Driven Jaynes–Cummings model with a Stark term and a Kerr term: bounds on ⟨σz⟩

A doublet (σz = ±1, σ₊ = σ₋† = |↑⟩⟨↓|) couples to an untruncated oscillator a. In units of a's quantum,
H = a†a + 0.25σz + 0.1σz a†a + 0.05a†²a² + 0.2(aσ₊ + a†σ₋) + (σ₊ + σ₋).
Enclose ⟨σz⟩ in the lowest of the states that H connects to |0,↓⟩ (no quanta).

Bounds are rounded outwards (lower ones down, upper ones up), and pivots are rounded down. Widths come from the printed numbers.

aσ₊ annihilates |0,↓⟩, and σ₊ and a†σ₋ alternately generate |0,↓⟩, |0,↑⟩, |1,↓⟩, |1,↑⟩, |2,↓⟩, …. In this chain d(n) = ⟨n|H|n⟩ and β(n) = ⟨n−1|H|n⟩², counting sites from 0.
|j,↓⟩: d(2j) = j − 0.25 − 0.1j + 0.05j(j−1) = 0.05j² + 0.85j − 0.25, β(2j) = 0.04j.
|j,↑⟩: d(2j+1) = j + 0.25 + 0.1j + 0.05j(j−1) = 0.05j² + 1.05j + 0.25, β(2j+1) = 1.
Thus d = −0.25, 0.25, 0.65, 1.35, 1.65, 2.55, 2.75, 3.85, … and β = 0, 1, 0.04, 1, 0.08, 1, 0.12, 1, ….

The lowest state is a trial state for H + εσz, whose lowest level therefore obeys E(ε) ≤ E(0) + ε⟨σz⟩. So E(0) is needed from above, and E(±ε) from below. The state ψ = (100, −79, 12, −5) has Σψ² = 16410 and Σdψ² = −2500 + 1560.25 + 93.6 + 33.75 = −812.4, and the links subtract 2(7900√1 + 948√0.04 + 60√1) ≥ 16299.2, so ⟨H⟩ ≤ (−812.4 − 16299.2)/16410 ≤ −1.0427. Its own value of σz, (−10000 + 6241 − 144 + 25)/16410 ≈ −0.236, is no bound.

For ε = 0.05, d(2j) = 0.05j² + 0.85j − 0.3 and d(2j+1) = 0.05j² + 1.05j + 0.3. For any weight q > 0, a link can lower the energy by at most qψ(n)² + (β/q)ψ(n−1)², by a completed square. So H ≥ diag R, with R(n) = d(n) − q(n) − β(n+1)/q(n+1) and q(0) = 0. The weights q(2j) = j and q(2j+1) = 2 give
R(2j) = 0.05j² + 0.85j − 0.3 − j − 0.5 = 0.05j² − 0.15j − 0.8,
R(2j+1) = 0.05j² + 1.05j + 0.3 − 2 − 0.04 = 0.05j² + 1.05j − 1.74.
Beyond site 3, R(n) ≥ R(4) = −0.9 ≥ x = −1.0558, so there the pivots of H − x, eliminated inwards by p(n) = d(n) − x − β(n+1)/p(n+1), are at least q(n). From q(4) = 2, rounding down:
p(3): 2.4558 − 0.08/2 → 2.4158
p(2): 1.6558 − 1/2.4158 → 1.2418
p(1): 1.3558 − 0.04/1.2418 → 1.3235
p(0): 0.7558 − 1/1.3235 → 0.0002
All are positive, so E(0.05) ≥ −1.0558.

For ε = −0.05, d(2j) = 0.05j² + 0.85j − 0.2 and d(2j+1) = 0.05j² + 1.05j + 0.2. The same q gives R(2j) = 0.05j² − 0.15j − 0.7 and R(2j+1) = 0.05j² + 1.05j − 1.84. Beyond site 3, R(n) ≥ R(4) = −0.8 ≥ x = −1.0324, and from q(4) = 2:
p(3): 2.3324 − 0.08/2 → 2.2924
p(2): 1.7324 − 1/2.2924 → 1.2961
p(1): 1.2324 − 0.04/1.2961 → 1.2015
p(0): 0.8324 − 1/1.2015 → 0.0001
So E(−0.05) ≥ −1.0324.

Hence ⟨σz⟩ ≥ (−1.0558 + 1.0427)/0.05 = −0.262 and ⟨σz⟩ ≤ (−1.0427 + 1.0324)/0.05 = −0.206. With more digits in the energies:
last site kept | ε | lower | upper | width/range of σz
1 | ±0.1 | −0.43 | −0.02 | 0.21
1 | ±0.01 | −1.77 | 1.32 | 1.5
1 | ±0.001 | −15.6 | 15.2 | 15
3 | ±0.1 | −0.279 | −0.186 | 0.047
3 | ±0.01 | −0.245 | −0.222 | 0.012
3 | ±0.001 | −0.31 | −0.16 | 0.075
7 | ±0.1 | −0.278 | −0.187 | 0.046
7 | ±0.01 | −0.2379 | −0.2287 | 0.0046
7 | ±0.001 | −0.23377 | −0.23285 | 4.6e-4

The curvature −E″(0) ≈ 0.91 adds about 0.91|ε| to the width at small ε, while errors in the energies are divided by |ε|. From the row with last site 7 and ε = ±0.001, −0.23377 ≤ ⟨σz⟩ ≤ −0.23285.